Seven impenetrable particles of unequal masses

Point particles of masses 1, 4, 1, 4, 4, 4 and 4 keep that order in a hard box of length 1. H = −Σ(1/mᵢ)∂ᵢ², and ψ vanishes at every contact, so this is a billiard in a 7-simplex. Bound its ground energy E, in units of π².

Bounds are rounded outwards (lower ones down, upper ones up). Percentages come from the printed bounds.

Equal masses m are free fermions with E = 140/m, and adding mass lowers E, so 35 ≤ E ≤ 140.

Let s₀, …, s₇ be the gaps. Their product φ is positive, and its local energy Hφ/φ, whose minimum is a lower bound (Barta), is 2/(s₀s₁) + 1/(2s₁s₂) + 2/(s₂s₃) + 1/(2s₃s₄) + 1/(2s₄s₅) + 1/(2s₅s₆) + 1/(2s₆s₇). Apply AM–GM with the weights (8, 2, 7, 3, 4, 3, 5)/32. The resulting monomial is least at s = (8, 10, 9, 10, 7, 7, 8, 5)/64, so π²E ≥ 8×32³/(5⁵·7²¹·8²⁶·9⁹·10²⁰·12⁶·16⁴·20⁵)^(1/32), or E ≥ 37.76.

Dropping the kinetic energy of every (k + 1)-th particle turns it into a wall that may stand anywhere. A block between walls costs e/length², and by Hölder the blocks together cost at least (Σ∛e)³. Unequal blocks are triangles and tetrahedra, certified by finite elements. Their e and all cube roots are rounded down.

k | frozen particles | blocks' masses and e | cost
1 | 1, 3, 5, 7 | (4) 1/4; (4) 1/4; (4) 1/4 | (0.629 + 0.629 + 0.629)³ ≥ 6.719
1 | 2, 4, 6 | (1) 1; (1) 1; (4) 1/4; (4) 1/4 | (1 + 1 + 0.629 + 0.629)³ ≥ 34.58
2 | 1, 4, 7 | (4, 1) 2.812; (4, 4) 5/4 | (1.411 + 1.077)³ ≥ 15.40
2 | 2, 5 | (1) 1; (1, 4) 2.812; (4, 4) 5/4 | (1 + 1.411 + 1.077)³ ≥ 42.43
2 | 3, 6 | (1, 4) 2.812; (4, 4) 5/4; (4) 1/4 | (1.411 + 1.077 + 0.629)³ ≥ 30.28
3 | 1, 5 | (4, 1, 4) 6.027; (4, 4) 5/4 | (1.819 + 1.077)³ ≥ 24.28
3 | 2, 6 | (1) 1; (1, 4, 4) 6.327; (4) 1/4 | (1 + 1.849 + 0.629)³ ≥ 42.07
3 | 3, 7 | (1, 4) 2.812; (4, 4, 4) 7/2 | (1.411 + 1.518)³ ≥ 25.12
3 | 4 | (1, 4, 1) 10.34; (4, 4, 4) 7/2 | (2.178 + 1.518)³ ≥ 50.48

Each particle moves in k of its k + 1 rows, so E ≥ 6.719 + 34.58 ≥ 41.29, E ≥ (15.40 + 42.43 + 30.28)/2 ≥ 44.05 and E ≥ (24.28 + 42.07 + 25.12 + 50.48)/3 ≥ 47.31. From above, try Πsᵃ, with a power a for each gap.

gap | adjacent Σ1/m | a | Σ(1/m)/(2a − 1) | mean s
s₀ | 1 | 3/2 | 1/2 | 4/31 = 0.129
s₁ | 1 + 1/4 = 5/4 | 7/4 | 1/2 | 4.5/31 = 0.145
s₂ | 1/4 + 1 = 5/4 | 7/4 | 1/2 | 4.5/31 = 0.145
s₃ | 1 + 1/4 = 5/4 | 7/4 | 1/2 | 4.5/31 = 0.145
s₄ | 1/4 + 1/4 = 1/2 | 5/4 | 1/3 | 3.5/31 = 0.113
s₅ | 1/4 + 1/4 = 1/2 | 5/4 | 1/3 | 3.5/31 = 0.113
s₆ | 1/4 + 1/4 = 1/2 | 5/4 | 1/3 | 3.5/31 = 0.113
s₇ | 1/4 | 1 | 1/4 | 3/31 = 0.097

With Σ(2a + 1) = 31 and the fourth column's sum, Dirichlet's integral gives π²E ≤ 30×29×(13/4)/4. A polynomial factor improves on it:

degree | terms | E ≤ | excess over 50.48 | time
0 | 1 | 71.63 | 42% | 7 ms
1 | 8 | 71.04 | 41% | 10 ms
2 | 36 | 64.70 | 28% | 10 ms
3 | 120 | 63.17 | 25% | 40 ms

So 50.48 ≤ E ≤ 63.17, where the lower bound is the cost of freezing particle 4, since each row is a bound by itself. The last trial state has the mean gaps (0.136, 0.149, 0.150, 0.149, 0.110, 0.109, 0.109, 0.088).